Local energies of the spin-(½, 1) XXZ chain with rhombic anisotropy

Each cell n ∈ ℤ has spins aₙ and bₙ of lengths ½ and 1 (ħ = 1), and

H = Σₙ [aˣₙbˣₙ + aʸₙbʸₙ + bˣₙaˣₙ₊₁ + bʸₙaʸₙ₊₁ + 3 (aᶻₙbᶻₙ + bᶻₙaᶻₙ₊₁) − 0.1 [(bˣₙ)² − (bʸₙ)²]].

Bound the ground-state energy per cell, e, by Barta's inequality with Jastrow functions.

Bounds are rounded outwards (lower ones down, upper ones and ⟨H⟩ up), but a fraction's decimal after ≈ is rounded to the nearest. Gaps come from the printed bounds.

Turning every aₙ by π about z leaves no positive off-diagonal element. The ground state is then nonnegative, so for any ψ > 0, e is an average of the local energy Hψ/ψ per cell over configurations, and at least its minimum. For spins of length s and z component m, put ψ = φ Π √binomial(2s, s + m). A step from m to m ± 1 then contributes s ∓ m in place of a square root. A pattern lists the sites in the order a₁, b₁, a₂, … and repeats. In patterns, +, 0 and − are m = 1, 0 and −1.

For φ = 1 the local energy is 2.9 on ↑+, −1 on ↑0, −5.1 on ↑−, 0.95 on ↑+↑0, −1.1 on ↑+↑− and −3.05 on ↑0↑−, and a search of all patterns finds nothing lower than −5.1.

For φ = Πₙ u^((bᶻₙ)²), lowering aᶻₙ and raising bᶻₙ multiplies φ by u^(2bᶻₙ + 1); lowering bᶻₙ and raising aᶻₙ₊₁, by u^(−2bᶻₙ + 1); lowering bᶻₙ twice, by 1 (with the values before the move).

pattern | local energy | at u = 7/2
↑+ | 2.9 | 2.9000
↑0 | −u | −3.5000
↑− | −3.1 − 2u⁻¹ | −3.6714
↑+↑0 | 1.45 − 0.5u | −0.3000
↑0↑− | −1.55 − u⁻¹ − 0.5u | −3.5857

Each piece of the local energy depends on at most two consecutive spins, so a configuration is a path through overlapping words, and the lowest is a cycle. The table shows a few, including the lowest from a search of them all, the pattern ↑−, so e ≥ −257/70 ≈ −3.6714.

For φ = Πₙ u^(2 (aᶻₙbᶻₙ + bᶻₙaᶻₙ₊₁)) v^((bᶻₙ)²), lowering aᶻₙ and raising bᶻₙ multiplies φ by u^(−2bᶻₙ₋₁ − 2bᶻₙ + 2aᶻₙ₊₁ − 1) v^(2bᶻₙ + 1); lowering bᶻₙ and raising aᶻₙ₊₁, by u^(−2aᶻₙ + 2bᶻₙ + 2bᶻₙ₊₁ − 1) v^(−2bᶻₙ + 1); lowering bᶻₙ twice, by u^(−4aᶻₙ − 4aᶻₙ₊₁).

pattern | local energy | at u = 5/8, v = 6/5
↑+ | 3 − 0.1u⁻⁴ | 2.3446
↑0 | −v | −1.2000
↑− | −3 − 2u⁴v⁻¹ − 0.1u⁴ | −3.2696
↑+↑0 | 1.5 − 0.05u⁻⁴ − 0.5u⁻²v | −0.3637
↑0↓0 | −u⁻²v | −3.0720
↑+↑0↓−↓0 | 1.5 − 0.05u⁻⁴ − 0.5u⁻⁴v | −2.7598

With words of four spins, the search finds no cycle below the pattern ↑−, so e ≥ −3.2696.

A matrix-product state of bond dimension 16 gives e ≤ −3.16737. Each row below optimizes one factor for every product of z components of its type and of even degree. Distances count places in the order above. The factors printed above were simplified, so a row of the same type can do better. A gap is the distance to −3.16737 as a fraction of |e| ≈ 3.16737.

products | factors | e ≥ | gap | some lowest patterns | ⟨H⟩ in ψ | time
one site | 1 | −3.649 | 15% | ↓+, ↓0 | −0.602 | 0.01 s
pairs, distance ≤ 1 | 3 | −3.243 | 2.4% | ↓+, ↑0↓0, ↑+↑0↓−↓0 | −2.529 | 0.02 s
pairs, distance ≤ 2 | 5 | −3.188 | 0.65% | ↑−, ↓+, ↑+↓0 | −1.660 | 0.04 s
pairs, distance ≤ 3 | 7 | −3.185 | 0.56% | ↑−, ↓+, ↑+↓+↑− | −2.345 | 0.05 s
pairs, distance ≤ 4 | 9 | −3.1766 | 0.29% | ↑−, ↓+, ↓+↓+↓− | −2.416 | 0.3 s
degree ≤ 4, distance ≤ 2 | 9 | −3.180 | 0.40% | ↑0, ↑−, ↓+ | −2.875 | 0.09 s
degree ≤ 4, distance ≤ 3 | 19 | −3.1735 | 0.19% | ↑−, ↓+, ↓+↓− | −2.888 | 0.3 s

So local energies and that state give −3.1735 ≤ e ≤ −3.16737. The lower bound comes from the optimized factors of the row “degree ≤ 4, distance ≤ 3”, by a separate certificate that is not printed. For comparison, locally translation-invariant density matrices on six spins give e ≥ −3.16756 (0.3 s), a gap of 0.00019, which is 32 times narrower than the 0.00613 of local energies. Altogether, with those density matrices, −3.16756 ≤ e ≤ −3.16737.